Testing whether energies add for a particle on the 3-sphere

(a) A particle on the unit 3-sphere has H = −∇² + V with V = −4 cos²θ − 6 cos⁴θ (ħ²/2m = 1), where θ is the angle from a pole. E₀ is its lowest energy. The ground state has no node, so work among functions of θ alone. Here ∇²ψ = ψ″ + 2ψ′ cot θ, with weight sin²θ. With c = cos θ ∈ [−1, 1], V = −6c⁴ − 4c². Let e₁ and e₂ be the corresponding energies with V replaced by V₁ = −4c² and by V₂ = −6c⁴. Prove or refute the claim E₀ ≥ e₁ + e₂.
(b) As in (a), with V = −10 cos²θ − 6 cos⁴θ (which becomes −6c⁴ − 10c²), V₁ = −6c⁴ and V₂ = −10c².
(c) As in (a), with V = −16 cos²θ − 6 cos⁴θ (which becomes −6c⁴ − 16c²), V₁ = −6c⁴ and V₂ = −16c².

Bounds are rounded outwards (lower ones down, upper ones up). Percentages and bounds on e₁ + e₂ come from the rounded numbers as printed.

(a) Adding the two Hamiltonians counts the kinetic energy twice, so the claim is not automatic. For real W(θ), integrating ‖ψ′ + Wψ‖² by parts gives H = A†A + U, with A = d/dθ + W and U = V + div W − W², where div W = W′ + 2W cot θ. As A†A ≥ 0, H ≥ inf U, and a number lies under U if the difference can be written with no negative term.

For V₁. With W = ac sin θ, U = a²c⁴ + (−a² + 4a − 4)c² − a, and inf U is largest near a = 1.07. For W = c sin θ,
  div W = 4c² − 1 and W² = c² − c⁴
  U = c⁴ − c² − 1
  U + 5/4 = c⁴ − c² + 1/4 = (c² − 1/2)² ≥ 0
so e₁ ≥ −5/4 = −1.25.

For V₂. With W = (bc³ + ac) sin θ, U = b²c⁸ + (2ab − b²)c⁶ + (a² − 2ab + 6b − 6)c⁴ + (−a² + 4a − 3b)c² − a, and inf U is largest near a = 0.998 and b = 0.782. For W = (3c³/4 + c) sin θ,
  div W = 9c⁴/2 + 7c²/4 − 1 and W² = −9c⁸/16 − 15c⁶/16 + c⁴/2 + c²
  U = 9c⁸/16 + 15c⁶/16 − 2c⁴ + 3c²/4 − 1
  U + 1 = 9c⁸/16 + 15c⁶/16 − 2c⁴ + 3c²/4 = c²(c² − 2/3)²(9c²/16 + 27/16) ≥ 0
so e₂ ≥ −1.

For V. Take ψ = 1 + 2c², so that ψ′ = −4c sin θ. Averaging over the normalized measure, ⟨cⁿ⁺²⟩/⟨cⁿ⟩ = (n + 1)/(n + 4) and odd moments vanish, so ⟨c²⟩ = 1/4, ⟨c⁴⟩ = 1/8, ⟨c⁶⟩ = 5/64 and ⟨c⁸⟩ = 7/128. Then
  norm = ⟨4c⁴ + 4c² + 1⟩ = 1/2 + 1 + 1 = 5/2
  kinetic = ⟨−16c⁴ + 16c²⟩ = −2 + 4 = 2
  potential = ⟨−24c⁸ − 40c⁶ − 22c⁴ − 4c²⟩ = −21/16 − 25/8 − 11/4 − 1 = −131/16
and E₀ ≤ (2 − 131/16)/(5/2) = −99/40 < −2.47.

So E₀ ≤ −2.47 < −2.25 ≤ e₁ + e₂, and the claim is false. Numerically (uncertified) e₁ ≈ −1.141, e₂ ≈ −0.957 and E₀ ≈ −2.540, so the sum is off by 5.9% of the zero-point energy (7.46).

(b) For V₁. With W = (bc³ + ac) sin θ, U = b²c⁸ + (2ab − b²)c⁶ + (a² − 2ab + 6b − 6)c⁴ + (−a² + 4a − 3b)c² − a, and inf U is largest near a = 0.998 and b = 0.782. For W = (3c³/4 + c) sin θ,
  div W = 9c⁴/2 + 7c²/4 − 1 and W² = −9c⁸/16 − 15c⁶/16 + c⁴/2 + c²
  U = 9c⁸/16 + 15c⁶/16 − 2c⁴ + 3c²/4 − 1
  U + 1 = 9c⁸/16 + 15c⁶/16 − 2c⁴ + 3c²/4 = c²(c² − 2/3)²(9c²/16 + 27/16) ≥ 0
so e₁ ≥ −1.

For V₂. With W = (bc³ + ac) sin θ, U = b²c⁸ + (2ab − b²)c⁶ + (a² − 2ab + 6b)c⁴ + (−a² + 4a − 3b − 10)c² − a, and inf U is largest near a = 3.00 and b = −0.889. For W = (3c − 4c³/5) sin θ,
  div W = −24c⁴/5 + 72c²/5 − 3 and W² = −16c⁸/25 + 136c⁶/25 − 69c⁴/5 + 9c²
  U = 16c⁸/25 − 136c⁶/25 + 9c⁴ − 23c²/5 − 3
  U + 15/4 = 16c⁸/25 − 136c⁶/25 + 9c⁴ − 23c²/5 + 3/4 = (c² − 3/8)²[(1 − c²)(108/25 − 16c²/25) + 87/100] + (129/6400 − c²/100) ≥ 0
so e₂ ≥ −15/4 = −3.75.

For V. Take ψ = 1 + 6c², so that ψ′ = −12c sin θ. Averaging over the normalized measure, ⟨cⁿ⁺²⟩/⟨cⁿ⟩ = (n + 1)/(n + 4) and odd moments vanish, so ⟨c²⟩ = 1/4, ⟨c⁴⟩ = 1/8, ⟨c⁶⟩ = 5/64 and ⟨c⁸⟩ = 7/128. Then
  norm = ⟨36c⁴ + 12c² + 1⟩ = 9/2 + 3 + 1 = 17/2
  kinetic = ⟨−144c⁴ + 144c²⟩ = −18 + 36 = 18
  potential = ⟨−216c⁸ − 432c⁶ − 126c⁴ − 10c²⟩ = −189/16 − 135/4 − 63/4 − 5/2 = −1021/16
and E₀ ≤ (18 − 1021/16)/(17/2) = −733/136 < −5.38.

So E₀ ≤ −5.38 < −4.75 ≤ e₁ + e₂, and the claim is false. Numerically (uncertified) e₁ ≈ −0.957, e₂ ≈ −3.504 and E₀ ≈ −5.662, so the sum is off by 12% of the zero-point energy (10.3).

(c) For V₁. With W = ac sin θ, U = (a² − 6)c⁴ + (4a − a²)c² − a, and inf U is largest near a = 1.50. For W = (3c/2) sin θ,
  div W = 6c² − 3/2 and W² = 9c²/4 − 9c⁴/4
  U = −15c⁴/4 + 15c²/4 − 3/2
  U + 3/2 = 15c²/4 − 15c⁴/4 = (15/4)c²(1 − c²) ≥ 0
so e₁ ≥ −3/2 = −1.5.

For V₂. With W = (bc³ + ac) sin θ, U = b²c⁸ + (2ab − b²)c⁶ + (a² − 2ab + 6b)c⁴ + (−a² + 4a − 3b − 16)c² − a, and inf U is largest near a = 4.47 and b = −1.47. For W = (4c − c³) sin θ,
  div W = −6c⁴ + 19c² − 4 and W² = −c⁸ + 9c⁶ − 24c⁴ + 16c²
  U = c⁸ − 9c⁶ + 18c⁴ − 13c² − 4
  U + 43/6 = c⁸ − 9c⁶ + 18c⁴ − 13c² + 19/6 = (c² − 2/3)²[(1 − c²)(20/3 − c²) + 7/18] + (5/18)(c² − 1/3)² ≥ 0
so e₂ ≥ −43/6 > −7.17.

For V. Take ψ = 1 + 14c², so that ψ′ = −28c sin θ. Averaging over the normalized measure, ⟨cⁿ⁺²⟩/⟨cⁿ⟩ = (n + 1)/(n + 4) and odd moments vanish, so ⟨c²⟩ = 1/4, ⟨c⁴⟩ = 1/8, ⟨c⁶⟩ = 5/64 and ⟨c⁸⟩ = 7/128. Then
  norm = ⟨196c⁴ + 28c² + 1⟩ = 49/2 + 7 + 1 = 65/2
  kinetic = ⟨−784c⁴ + 784c²⟩ = −98 + 196 = 98
  potential = ⟨−1176c⁸ − 3304c⁶ − 454c⁴ − 16c²⟩ = −1029/16 − 2065/8 − 227/4 − 4 = −6131/16
and E₀ ≤ (98 − 6131/16)/(65/2) = −351/40 < −8.77.

So E₀ ≤ −8.77 < −8.67 ≤ e₁ + e₂, and the claim is false. Numerically (uncertified) e₁ ≈ −0.957, e₂ ≈ −6.682 and E₀ ≈ −9.435, so the sum is off by 14% of the zero-point energy (12.6).